Model of an ion on sidebands of two modes with a Kerr term: bounds on ⟨a†a⟩

A doublet (σz = ±1, σ₊ = σ₋† = |↑⟩⟨↓|) couples to untruncated oscillators a and b. In units of a's quantum,
H = a†a + 1.25b†b + 0.25σz + 0.05a†²a² + 0.1(a²σ₊ + a†²σ₋) + 0.8(b†σ₊ + bσ₋).
Enclose ⟨a†a⟩ in the lowest of the states that H connects to |0,0,↓⟩ (no quanta in a, none in b).

Bounds are rounded outwards (lower ones down, upper ones up), and pivots are rounded down. Widths come from the printed numbers.

a²σ₊ annihilates |0,0,↓⟩, and b†σ₊ and a†²σ₋ alternately generate |0,0,↓⟩, |0,1,↑⟩, |2,1,↓⟩, |2,2,↑⟩, |4,2,↓⟩, …. In this chain d(n) = ⟨n|H|n⟩ and β(n) = ⟨n−1|H|n⟩², counting sites from 0.
|2j,j,↓⟩: d(2j) = 2j + 1.25j − 0.25 + 0.05(2j)(2j−1) = 0.2j² + 3.15j − 0.25, β(2j) = 0.01(2j)(2j−1).
|2j,j+1,↑⟩: d(2j+1) = 2j + 1.25(j+1) + 0.25 + 0.05(2j)(2j−1) = 0.2j² + 3.15j + 1.5, β(2j+1) = 0.64(j+1).
Thus d = −0.25, 1.5, 3.1, 4.85, 6.85, 8.6, 11, 12.75, … and β = 0, 0.64, 0.02, 1.28, 0.12, 1.92, 0.3, 2.56, ….

The lowest state is a trial state for H + εa†a, whose lowest level therefore obeys E(ε) ≤ E(0) + ε⟨a†a⟩. So E(0) is needed from above, and E(±ε) from below. The state ψ = (100, −39, 2) has Σψ² = 11525 and Σdψ² = −2500 + 2281.5 + 12.4 = −206.1, and the links subtract 2(3900√0.64 + 78√0.02) ≥ 6262, so ⟨H⟩ ≤ (−206.1 − 6262)/11525 ≤ −0.5612. Its own value of a†a, (8)/11525 ≈ 6.94e-4, is no bound.

For ε = 0.05, d(2j) = 0.2j² + 3.25j − 0.25 and d(2j+1) = 0.2j² + 3.25j + 1.5. For any weight q > 0, a link can lower the energy by at most qψ(n)² + (β/q)ψ(n−1)², by a completed square. So H ≥ diag R, with R(n) = d(n) − q(n) − β(n+1)/q(n+1) and q(0) = 0. The weights q(2j) = 1.6(2j) and q(2j+1) = 2.5(j+1) give
R(2j) = 0.2j² + 3.25j − 0.25 − 1.6(2j) − 0.256 = 0.2j² + 0.05j − 0.506,
R(2j+1) = 0.2j² + 3.25j + 1.5 − 2.5(j+1) − 0.00625(2j+1) = 0.2j² + 0.7375j − 1.00625.
Beyond site 3, R(n) ≥ R(4) = 0.394 ≥ x = −0.5615, so there the pivots of H − x, eliminated inwards by p(n) = d(n) − x − β(n+1)/p(n+1), are at least q(n). From q(4) = 6.4, rounding down:
p(3): 5.5115 − 0.12/6.4 → 5.4927
p(2): 3.7615 − 1.28/5.4927 → 3.5284
p(1): 2.0615 − 0.02/3.5284 → 2.0558
p(0): 0.3115 − 0.64/2.0558 → 0.0001
All are positive, so E(0.05) ≥ −0.5615.

For ε = −0.05, d(2j) = 0.2j² + 3.05j − 0.25 and d(2j+1) = 0.2j² + 3.05j + 1.5. The same q gives R(2j) = 0.2j² − 0.15j − 0.506 and R(2j+1) = 0.2j² + 0.5375j − 1.00625. Beyond site 3, R(n) ≥ R(4) = −0.006 ≥ x = −0.5615, and from q(4) = 6.4:
p(3): 5.3115 − 0.12/6.4 → 5.2927
p(2): 3.5615 − 1.28/5.2927 → 3.3196
p(1): 2.0615 − 0.02/3.3196 → 2.0554
p(0): 0.3115 − 0.64/2.0554 → 0.0001
So E(−0.05) ≥ −0.5615.

Hence ⟨a†a⟩ ≥ (−0.5615 + 0.5612)/0.05 = −0.006 (which is trivial) and ⟨a†a⟩ ≤ (−0.5612 + 0.5615)/0.05 = 0.006. With more digits in the energies, and ⟨a†a⟩ ≈ 4.69e-4 as the scale:
last site kept | ε | lower | upper | width/⟨a†a⟩
1 | ±0.1 | −0.009 | 0.009 | 38
1 | ±0.01 | −0.09 | 0.09 | 384
1 | ±0.001 | −0.83 | 0.83 | 3539
3 | ±0.1 | 0.000439 | 0.000502 | 0.13
3 | ±0.01 | 0.000447 | 0.000490 | 0.092
3 | ±0.001 | 0.00028 | 0.00066 | 0.81
5 | ±0.1 | 0.000440 | 0.000500 | 0.13
5 | ±0.01 | 0.0004655 | 0.0004715 | 0.013
5 | ±0.001 | 0.00046810 | 0.00046900 | 0.0019

The curvature −E″(0) ≈ 5.9e-4 adds about 5.9e-4|ε| to the width at small ε, while errors in the energies are divided by |ε|. From the row with last site 5 and ε = ±0.001, 0.00046810 ≤ ⟨a†a⟩ ≤ 0.00046900.